A stack of five layers of electrons

Fermions with the Coulomb interaction fill parallel planes, each with density 1/(πr_s²) and a neutralizing background in that plane, with no tunnelling. In Hartree units, we bound the ground-state energy per particle, ε, for d = 0.3, 1 and 2.

Layer | Height z | Charge | r_s | Flavours | Principal masses
1 | 0 | −1 | 0.8 | 1 | 2, 18
2 | d | −1 | 0.8 | 4 | 0.5
3 | 2d | −1 | 1 | 6 | 1
4 | 3d | −1 | 0.8 | 2 | 1
5 | 4d | −1 | 0.8 | 2 | 0.5, 2.5

Bounds on ε are rounded outwards (lower ones down, upper ones up). Gaps and the trial's gain come from the printed numbers.

A layer with ν flavours has kinetic energy at least t = 1/(ν m r_s²), and its Fermi sea has the exchange energy −8/(3π√ν r_s), with m the masses' geometric mean and exchange reduced by the ellipse. From above, each layer is independently a sea, a polarized sea or a crystal (a polarized determinant of Gaussians on a triangular lattice). Let x be its share of the particles.

Layer | Share x | t | Exchange | Best state | Kinetic | Potential
1 | 25/116 | 0.26042 | −0.986 | sea | 0.2604 | −0.9861
2 | 25/116 | 0.78125 | −0.531 | sea | 0.7813 | −0.5305
3 | 16/116 | 0.16667 | −0.347 | sea | 0.1667 | −0.3465
4 | 25/116 | 0.78125 | −0.750 | sea | 0.7813 | −0.7503
5 | 25/116 | 0.69877 | −0.721 | sea | 0.6988 | −0.7210
So Σxt = 0.5665 and ε ≤ −0.125.

From below (Onsager, Lieb–Narnhofer), smear each charge of layer i, and its background, over a ball of radius Rᵢ, and let zᵢⱼ be the layers' distances. By Newton's theorem that can only lower repulsion. The smeared energy is positive, once the self-energies 3x/(5R) are added. A sheet's potential is −2πn|z|, so unsmearing the backgrounds costs xᵢ⟨|zᵢⱼ + h − h′| − zᵢⱼ⟩/r_s,j² for each ordered pair of layers, h and h′ being heights in their balls. Within a layer that's 18xR/(35r_s²). For hollow shells 3/5 and 18/35 become 1/2 and 2/3.

d = 0.3 | 1 | 2 | 3 | 4 | 5
R | 0.62 | 0.56 | 0.54 | 0.56 | 0.62
R/r_s | 0.78 | 0.70 | 0.54 | 0.70 | 0.78
self-energy | 0.2086 | 0.2309 | 0.1533 | 0.2309 | 0.2086
own background | 0.1074 | 0.0970 | 0.0383 | 0.0970 | 0.1074
The overlap 1–2 (0.62 + 0.56 > 0.3) costs 0.0613, 4–5 (0.56 + 0.62 > 0.3) costs 0.0613, 2–3 (0.56 + 0.54 > 0.3) costs 0.0327, 3–4 (0.54 + 0.56 > 0.3) costs 0.0327 and 2–4 (0.56 + 0.56 > 0.6) costs 0.0069. The remaining overlaps 1–3, 1–4, 1–5, 2–5 and 3–5 together cost 0.0117. So ε ≥ 0.5665 − 1.0323 − 0.4471 − 0.2066, which certifies −1.120.

d = 1 | 1 | 2 | 3 | 4 | 5
R | 0.82 | 0.79 | 0.89 | 0.79 | 0.82
R/r_s | 1.0 | 0.99 | 0.89 | 0.99 | 1.0
self-energy | 0.1577 | 0.1637 | 0.0930 | 0.1637 | 0.1577
own background | 0.1420 | 0.1368 | 0.0631 | 0.1368 | 0.1420
The overlap 1–2 (0.82 + 0.79 > 1) costs 0.0039, 4–5 (0.79 + 0.82 > 1) costs 0.0039, 2–3 (0.79 + 0.89 > 1) costs 0.0035 and 3–4 (0.89 + 0.79 > 1) costs 0.0035. So ε ≥ 0.5665 − 0.7358 − 0.6207 − 0.0148, which certifies −0.805.

d = 2 | 1 | 2 | 3 | 4 | 5
R | 0.86 | 0.86 | 1.08 | 0.86 | 0.86
R/r_s | 1.1 | 1.1 | 1.1 | 1.1 | 1.1
self-energy | 0.1504 | 0.1504 | 0.0766 | 0.1504 | 0.1504
own background | 0.1489 | 0.1489 | 0.0766 | 0.1489 | 0.1489
No two layers' balls overlap. So ε ≥ 0.5665 − 0.6782 − 0.6722, which certifies −0.784.

ε ≥ | d = 0.3 | d = 1 | d = 2
equal shells | −1.204 (R = 0.46) | −0.859 (R = 0.65) | −0.841 (R = 0.71)
unequal shells | −1.199 | −0.857 | −0.838
unequal balls | −1.120 | −0.805 | −0.784
best gap/0.692, the trial's gain over Σxt | 144% | 98% | 95%